59 particles with the logarithmic repulsion −ln r in a periodic 2D cell

59 identical classical particles lie in a periodic cell of area 59, which is a square. They and their images interact by v(r) = −ln r, in a uniform neutralizing background. Enclose e₀, the least value of the energy per particle e.

Bounds, including those on the frustration, are rounded outwards (lower ones down, upper ones up). Gaps come from the printed bounds.

The edges are 7.681, 7.681, and the wave exp(2πik·x) with indices (n₁ n₂) has k² = q/59, where q = n₁² + n₂². Take Ewald's split v = s + w with s = ½E₁(πr²), and let a hat denote the Fourier transform. Then e = b + ½ Σ s(r) + ½ Σ m ŵ(k). The first sum is over a particle's partners and images, averaged over particles, and the second over k ≠ 0, with m = |Σ exp(2πik·x)|²/3481. The constant is b = [−ŝ(0) − w(0)]/2 = −0.680486. Both sums are nonnegative, so e₀ ≥ −0.6805.

A Bravais lattice fits if its reciprocal basis has integer indices with determinant ±59. The best found are:
basis | q | first three r (partners) | ½ Σ s | ½ Σ m ŵ | e, at most
(6 −5) (7 4) | 61, 65 | 1.017 (2), 1.05 (2), 1.179 (2) | 0.00965 | 0.01198 | −0.65885
(7 −3) (1 8) | 58, 65 | 0.991 (2), 1.05 (2), 1.228 (2) | 0.01028 | 0.01285 | −0.65735
(7 −2) (5 7) | 53, 74 | 0.948 (2), 1.12 (2), 1.2 (2) | 0.011235 | 0.014210 | −0.65504
(1 7) (8 −3) | 50, 73 | 0.921 (2), 1.112 (2), 1.282 (2) | 0.01273 | 0.01632 | −0.65143
The best of 304 numerical descents is lower by 0.00016. A particle's nearest partners average 0.47 at 0.97–0.98, 5.08 at 1.00–1.13, 0.068 at 1.16, 0.1 at 1.17–1.18, 0.068 at 1.20 and 0.068 at 1.26, and its verified energy gives e₀ ≤ −0.65901.

Following Delsarte and Yudin, move a function g(x) = Σ g_k cos(2πk·x)/59 from the first sum to the second. Both stay nonnegative if g lies below s summed over images and g_k ≥ −ŵ(k), and the bound rises by [g₀ − g(0)]/2. Linear programs find g, and Taylor bounds on boxes prove the inequality. Gaps are relative to the 0.0215 between b and the upper bound. Unused waves have g_k = 0, so their ½ Σ m ŵ is dropped, which is listed for the best trial on the same scale. The relaxed (dual) optimum can give an unused wave an impossible m ≤ −0.002, and the first with k² < 5.5 is named.
q up to | waves | lower bound | gap | dropped | violated | seconds
18 | 60 | −0.6794 | 95% | 55% | m(4 2) = −0.44 | 0.1
37 | 120 | −0.6740 | 70% | 54% | m(6 2) = −0.32 | 0.3
65 | 212 | −0.6718 | 59% | 32% | m(9 1) = −0.058 | 0.3
130 | 420 | −0.66066 | 7.7% | under 0.1% | m(10 6) = −0.13 | 0.5
197 | 620 | −0.66046 | 6.7% | under 0.1% | m(14 2) = −0.025 | 1.0
296 | 940 | −0.66046 | 6.7% | under 0.1% | m(17 3) = −0.034 | 0.8
So −0.66046 ≤ e₀ ≤ −0.65901.

Some waves of the best certificate, with m averaged over those related by symmetry (uncertified; 0 means zero within the solvers' tolerance):
indices | number | q | k | ŵ | ŵ + g_k | m, relaxed | m, trial
(1 0) | 4 | 1 | 0.130 | 8.90 | 8.90 | 0 | 3×10⁻⁸
(1 1) | 4 | 2 | 0.184 | 4.22 | 4.22 | 0 | 9×10⁻⁷
(2 0) | 4 | 4 | 0.260 | 1.90 | 1.89 | 0 | 3×10⁻⁷
(7 0) | 4 | 49 | 0.911 | 0.0141 | 0.00394 | 0 | 0.0056
(5 5) | 4 | 50 | 0.921 | 0.0131 | 0.00330 | 0 | 0.0014
(7 1) | 8 | 50 | 0.921 | 0.0131 | 0.00337 | 0 | 0.0058
(6 4) | 8 | 52 | 0.939 | 0.0113 | 0.00228 | 0 | 0.0047
(7 2) | 8 | 53 | 0.948 | 0.0105 | 0.0019 | 0 | 0.0026
(7 3) | 8 | 58 | 0.991 | 0.00738 | 0.00060 | 0 | 0.0036
(6 5) | 8 | 61 | 1.017 | 0.00598 | 5.4×10⁻⁵ | 0 | 0.12
(8 0) | 4 | 64 | 1.042 | 0.00486 | 0 | 0.084 | 0.011
(7 4) | 8 | 65 | 1.050 | 0.00454 | 0 | 0.12 | 0.0076
(8 1) | 8 | 65 | 1.050 | 0.00454 | 0 | 0.016 | 0.023
(8 2) | 8 | 68 | 1.074 | 0.00370 | 0 | 0.38 | 0.29
(6 6) | 4 | 72 | 1.105 | 0.00282 | 0 | 0.39 | 0.14
(8 3) | 8 | 73 | 1.112 | 0.00264 | 4.1×10⁻⁵ | 0 | 0.15
(7 5) | 8 | 74 | 1.120 | 0.00247 | 0 | 0.0054 | 0.019
(8 4) | 8 | 80 | 1.164 | 0.00166 | 0.00034 | 0 | 0.0056
(9 0) | 4 | 81 | 1.172 | 0.00155 | 0.00034 | 0 | 0.00030
(9 1) | 8 | 82 | 1.179 | 0.00145 | 0.00035 | 0 | 0.0014
Over all waves, and from unrounded values, the trial's ½ Σ (ŵ + g_k) m is 54% of the gap, with 5% from (7 1), and its pairs' s − g is the rest.

The infinite triangular crystal has e = −0.6605587. This cell provably frustrates it, by between 9.8×10⁻⁵ and 0.0016 per particle.